Elementary eigenfunctions of an electron and the charges 5 and −2 at E = −1/2

An electron in ℝ³ has H = −½Δ − 5/r_A + 2/r_B in atomic units, with A and B fixed R apart. In ξ = (r_A+r_B)/R and η = (r_B−r_A)/R, some eigenfunctions are an exponential times a polynomial. At which distances does that happen for axial angular momentum 1 and energy −1/2? Which levels are these, and what bounds follow at other R?

Bounds are rounded outwards (lower ones down, upper ones up). Slacks come from the printed bounds.

Put p = (1/2)R and ψ = (x+iy)f(ξ)g(η), with AB along z. Then 2r_Ar_B(H + 1/2) acts on fg as X + Y, where
X = −(ξ²−1)∂² − 4ξ∂ + p²(ξ²−1) − 6pξ and Y = −(1−η²)∂² + 4η∂ + p²(1−η²) − 14pη,
the last coefficients being R times the charges' sum 3 and difference 7. A solution needs Xf = αf and Yg = −αg. With s = ξ − 1, X acts as follows on the powers of s that multiply e^(−ps):
1 → −2p − 2ps,
s → −4 + (2p − 4)s.
So it keeps polynomials of degree 1. In w = −η − 1, −Y has the same form, and keeps those of degree 5:
1 → −10p − 10pw,
w → −4 + (−6p − 4)w − 8pw²,
w² → −12w + (−2p − 10)w² − 6pw³,
w³ → −24w² + (2p − 18)w³ − 4pw⁴,
w⁴ → −40w³ + (6p − 28)w⁴ − 2pw⁵,
w⁵ → −60w⁴ + (10p − 40)w⁵.

The leading minors of α minus the first tridiagonal matrix are
α + 2p,
α² + 4α − 4p².
The leading minors of α minus the second tridiagonal matrix begin
α + 10p,
α² + 16pα + 4α + 60p²,
α³ + 18pα² + 14α² + 92p²α + 72pα + 40α + 120p³ − 360p²,
α⁴ + 16pα³ + 32α³ + 56p²α² + 224pα² + 292α² − 64p³α − 1152p²α + 640pα + 720α − 240p⁴ − 5760p³ − 6480p².
Eliminating α, the two determinants share a root, for p ≠ 0, exactly when 144p⁶ − 4153p⁴ + 27198p² − 8505 = 0. That has 3 positive roots. The zeros of f on ξ > 1 and of g on |η| < 1 then say which level it is, by Sturm's theorem, and it is named after its united-atom limit.

p ≈ 0.5736, R₀ in [1.1472, 1.1473], α ≈ −4.31: f ≈ (ξ+0.27)e^(−pξ) has no node and g ≈ (η+14.62)(η+9.03)(η+5.28)(η+2.66)(η−0.48)e^(pη) has one node, so this is 3dπ.
p ≈ 3.063, R₀ in [6.1267, 6.1268], α ≈ 4.44: f ≈ (ξ−1.38)e^(−pξ) has one node and g ≈ (η+3.17)(η+2.18)(η+1.55)(η+1.16)(η−0.81)e^(pη) has one node, so this is 4dπ.
p ≈ 4.373, R₀ in [8.7468, 8.7469], α ≈ −10.97: f ≈ (ξ+0.80)e^(−pξ) has no node and g ≈ (η+2.17)(η+1.52)(η+1.15)(η−0.63)(η−0.90)e^(pη) has 2 nodes, so this is 4fπ.

By the virial theorem the product RE falls along a level as R grows. So (−1/2)R₀/R is a lower bound at every R < R₀, and an upper bound at every R > R₀. Here it is beside enclosures from long Laguerre and Legendre series with proved tails, the slack being its distance from their nearer end:
level | R | bound | enclosure | slack/(−E)
3dπ | 1.1 | E ≥ −0.5215 | [−0.4984, −0.4983] | 4.6%
3dπ | 1.2 | E ≤ −0.4780 | [−0.5022, −0.5021] | 4.8%
4dπ | 6 | E ≥ −0.5106 | [−0.4958, −0.4957] | 3.0%
4dπ | 6.5 | E ≤ −0.4712 | [−0.5120, −0.5119] | 8.0%
4fπ | 8 | E ≥ −0.5467 | [−0.4729, −0.4728] | 16%
4fπ | 9 | E ≤ −0.4859 | [−0.5084, −0.5083] | 4.4%